Temple's inequality for a Coulomb-plus-quadratic potential in three dimensions

(a) A particle in three dimensions has H = −∇² + V with V = r²/5 − 6/r (ħ²/2m = 1). E₀ is its lowest energy. Enclose E₀ from the mean and variance of H in simple states, with a proved bound on the next level.
(b) As in (a), with V = r² − 6/r.
(c) As in (a), with V = 2r² − 6/r.

Bounds are rounded outwards (lower ones down, upper ones up), and energy variances are rounded up. Gaps and percentages come from the rounded numbers as printed.

(a) The ground state has no node, so work among radial states. Here ∇²ψ = ψ″ + 2ψ′/r, with weight r².

Let E₁ be the next level in this sector. The Coulomb potential V₀ = −8/r has levels eₙ = −16/(n + 1)². Since
  r(V − V₀ − 5/3) = r³/5 − 5r/3 + 2 = (r − 5/3)²(r/5 + 2/3) + 4/27 ≥ 0
min–max gives E₁ ≥ −4 + 5/3 = −7/3.

If E₁ ≥ ρ, then (H − E₀)(H − ρ) ≥ 0, so a state of mean energy η < ρ and variance σ² gives Temple's bounds η − σ²/(ρ − η) ≤ E₀ ≤ η. Take ρ = −7/3.

For ψ = φ = e^(−3r), (H + 9)ψ = (r²/5)φ. Averaging over the normalized φ², ⟨rⁿ⁺¹⟩/⟨rⁿ⟩ = (n + 3)/6, so ⟨r²⟩ = 1/3 and ⟨r⁴⟩ = 5/18. Then
  (ψ, (H + 9)ψ) = ⟨r²/5⟩ = 1/15
  ‖(H + 9)ψ‖² = ⟨r⁴/25⟩ = 1/90
so η = −9 + 1/15 = −134/15 and σ² = 1/90 − (1/15)² = 1/150. Thus E₀ ≥ −134/15 − (1/150)/(−7/3 + 134/15) = −1769/198 > −8.93435.

So −8.93435 ≤ E₀ ≤ −8.93333, a gap of 0.011% of the kinetic energy (9.13). Numerically (uncertified) E₀ ≈ −8.934176. On the same scale the lower bound misses it by 0.0019%, and the upper by 0.0093%. Weinstein's η − σ, which is first order in σ, gives only E₀ ≥ −9.01499 for this state.

(b) The Coulomb potential V₀ = −8/r has levels eₙ = −16/(n + 1)². Since
  r(V − V₀ − 3) = r³ − 3r + 2 = (r − 1)²(r + 2) ≥ 0
min–max gives E₁ ≥ −4 + 3 = −1.

Take ρ = −1.

For ψ = φ = e^(−3r), (H + 9)ψ = r²φ. Averaging over the normalized φ², ⟨rⁿ⁺¹⟩/⟨rⁿ⟩ = (n + 3)/6, so ⟨r²⟩ = 1/3 and ⟨r⁴⟩ = 5/18. Then
  (ψ, (H + 9)ψ) = ⟨r²⟩ = 1/3
  ‖(H + 9)ψ‖² = ⟨r⁴⟩ = 5/18
so η = −9 + 1/3 = −26/3 and σ² = 5/18 − (1/3)² = 1/6. Thus E₀ ≥ −26/3 − (1/6)/(−1 + 26/3) = −1199/138 > −8.6885.

So −8.6885 ≤ E₀ ≤ −8.6666, a gap of 0.23% of the kinetic energy (9.59). Numerically (uncertified) E₀ ≈ −8.68470. On the same scale the lower bound misses it by 0.040%, and the upper by 0.19%. Weinstein's η − σ, which is first order in σ, gives only E₀ ≥ −9.0750 for this state.

(c) The Coulomb potential V₀ = −8/r has levels eₙ = −16/(n + 1)². Since
  r(V − V₀ − 15/4) = 2r³ − 15r/4 + 2 = 2r(r − 3/4)² + 3(r − 13/16)² + 5/256 ≥ 0
min–max gives E₁ ≥ −4 + 15/4 = −1/4.

Take ρ = −1/4.

For ψ = φ = e^(−3r), (H + 9)ψ = 2r²φ. Averaging over the normalized φ², ⟨rⁿ⁺¹⟩/⟨rⁿ⟩ = (n + 3)/6, so ⟨r²⟩ = 1/3 and ⟨r⁴⟩ = 5/18. Then
  (ψ, (H + 9)ψ) = ⟨2r²⟩ = 2/3
  ‖(H + 9)ψ‖² = ⟨4r⁴⟩ = 10/9
so η = −9 + 2/3 = −25/3 and σ² = 10/9 − (2/3)² = 2/3. Thus E₀ ≥ −25/3 − (2/3)/(−1/4 + 25/3) = −2449/291 > −8.41581.

For ψ = (1 − r²/6)φ with φ = e^(−3r), (H + 8)ψ = (−r⁴/3 + 13r²/6 − 2r)φ. With ⟨r⟩ = 1/2, ⟨r³⟩ = 5/18, ⟨r⁵⟩ = 35/108, ⟨r⁶⟩ = 35/81 and ⟨r⁸⟩ = 175/162 as well,
  ‖ψ‖² = ⟨r⁴/36 − r²/3 + 1⟩ = 5/648 − 1/9 + 1 = 581/648
  (ψ, (H + 8)ψ) = ⟨r⁶/18 − 25r⁴/36 + r³/3 + 13r²/6 − 2r⟩ = 35/1458 − 125/648 + 5/54 + 13/18 − 1 = −2065/5832
  ‖(H + 8)ψ‖² = ⟨r⁸/9 − 13r⁶/9 + 4r⁵/3 + 169r⁴/36 − 26r³/3 + 4r²⟩ = 175/1458 − 455/729 + 35/81 + 845/648 − 65/27 + 4/3 = 307/1944
so η = −8 + (−2065/5832)/(581/648) = −6271/747 and σ² = (307/1944)/(581/648) − (295/747)² < 0.0202. Thus E₀ ≥ −6271/747 − 0.0202/(−1/4 + 6271/747) > −8.39740.

So −8.39740 ≤ E₀ ≤ −8.39491, a gap of 0.025% of the kinetic energy (10.1). Numerically (uncertified) E₀ ≈ −8.395743. On the same scale the lower bounds −8.41581 and −8.39740 miss it by 0.20% and 0.016%, and the upper bounds −8.33333 and −8.39491 by 0.62% and 0.0082%. Weinstein's η − σ, which is first order in σ, gives only E₀ ≥ −8.53704 for the last state.